Temple and Schur bounds for Cu₆ as an offset stack of two triangles

All 6 sites are Cu²⁺ (s = 1/2). H = Σ J Sᵢ·Sⱼ over 9 bonds (model values, cm⁻¹):
J = 100 on 3–4
J = 30 on 1–2, 2–4, 3–5, 4–5, 5–6
J = 26 on 2–3
J = −20 on 1–3
J = −15 on 4–6
Bound E(S), the lowest energy of total spin S, and find the ground state's spin.

Bounds are rounded outwards (lower ones down, upper ones up), and the squared elements w and the terms of Schur's sum are rounded up. Errors and differences come from the printed numbers.

With S(…) summing spins, H is H₀ = 30 S₁·S₂ + 100 S₃·S₄ − 15 S(3,4)·S₆ + 30 S(3,4,6)·S₅ plus V = −20 S₁·S₃ + 26 S₂·S₃ + 30 S₂·S₄ + 15 S₃·S₆. If S(1,2), S(3,4), S(3,4,6) and S(3,4,5,6) have spins a, b, c and d, H₀ has Kambe's levels ε = 15 a(a+1) + 57.5 b(b+1) − 22.5 c(c+1) + 15 d(d+1) − 103.125. Piece by piece,
  11 S₂·S(3,4) ≥ −11×(1/2)×(1 + 1) = −11
  15 S₃·S(2,6) ≥ −15×(1/2)×(1 + 1) = −15
  −20 S₁·S₃ ≥ −20×(1/2)×(1/2) = −5
  19 S₂·S₄ ≥ −19×(1/2)×(1/2 + 1) = −14.25
Pairs in several pieces get their full J: 15 + 11 = 26 on 2–3; 19 + 11 = 30 on 2–4. So V ≥ −11 − 15 − 5 − 14.25 = −45.25.

By Weyl, a sector's nth level is at least its nth ε − 45.25; ρ is this bound for n = 2. Its first Kambe state has ⟨H⟩ = η ≥ E, where each bond of V adds J × projection factors × the dot product of the groups it joins. V's squared elements w to other states follow from 6j symbols, and only nonzero ones are listed. Temple gives E ≥ η − Σw/(ρ − η) if η < ρ. The Schur complement gives E ≥ L if L < ρ and Σ w/(ε − 45.25 − L) ≤ η − L.

S = 0, 5 multiplets: (a, b, c, d) = (0, 0, 1/2, 0) at ε = −120, (1, 0, 1/2, 1) at −60, (1, 1, 3/2, 1) at −12.5, (0, 1, 1/2, 0) at −5, …
  η = −120 + 0 + 0 + 0 + 0 = −120, and ρ = −105.25.
  To (1, 1, 3/2, 1) at −12.5: w = (−20 − 26 + 30)²×1/8 = 32
  To (0, 1, 1/2, 0) at −5: w = 15²×3/16 < 42.19
  To (1, 1, 1/2, 1) at 55: w = (−20 − 26 + 30)²×1/16 = 16
  Temple: E ≥ −120 − 90.19/14.75 ≥ −126.115.
  Schur: L = −121.221 works, as 32/63.471 + 42.19/70.971 + 16/130.971 ≤ 0.5042 + 0.5945 + 0.1222 = 1.2209 ≤ 1.221.

S = 1, 9 multiplets: (a, b, c, d) = (0, 0, 1/2, 1) at ε = −90, (1, 0, 1/2, 0) at −90, (1, 0, 1/2, 1) at −60, (0, 1, 3/2, 1) at −42.5, …
  η = −90 + 0 + 0 + 0 + 0 = −90. The lowest ε is degenerate, so Weyl's E ≥ −135.25 stands.

S = 2, 5 multiplets: (a, b, c, d) = (1, 0, 1/2, 1) at ε = −60, (1, 1, 3/2, 1) at −12.5, (0, 1, 3/2, 2) at 17.5, (1, 1, 3/2, 2) at 47.5, …
  η = −60 + 0 + 0 + 0 + 0 = −60, and ρ = −57.75.
  To (1, 1, 3/2, 1) at −12.5: w = (−20 + 26 − 30)²×1/96 = 6
  To (0, 1, 3/2, 2) at 17.5: w = (−20 − 26 + 30)²×1/16 = 16
  To (1, 1, 3/2, 2) at 47.5: w = (−20 + 26 − 30)²×3/32 = 54
  To (1, 1, 1/2, 1) at 55: w = (−20 + 26 − 30 + 3×15)²×1/48 = 9.1875
  Temple: E ≥ −60 − 85.1875/2.25 ≥ −97.862.
  Schur: L = −62.644 works, as 6/4.894 + 16/34.894 + 54/64.894 + 9.1875/72.394 ≤ 1.226 + 0.4586 + 0.8322 + 0.127 = 2.6438 ≤ 2.644.

Diagonalization certifies −120.8969 ≤ E(0) ≤ −120.8968. Errors from that upper end, relative to η − E ≈ −120 + 120.8968 = 0.8968, with Schur and Ritz keeping the lowest Kambe states exactly:
  Weyl: ≥ −165.25 (4946%)
  Temple: ≥ −126.115 (582%)
  1 state: ≥ −121.221 (36%), ≤ −120 (100%)
  2 states: ≥ −121.223 (36%), ≤ −120.000 (100%)
  3 states: ≥ −121.273 (42%), ≤ −120.332 (63%)
  4 states: ≥ −120.908 (1.2%), ≤ −120.846 (5.7%)
Schur's bound holds at every size, but need not rise with it.

For other spins Weyl gives E(3) ≥ 2.25 from (1, 1, 3/2, 2). That leaves S = 0 and 1 open. With every sector diagonalized, E(0) ≤ −120.8968 and any other spin has E ≥ −91.2827, so 0 is lowest, by at least 29.6141 cm⁻¹.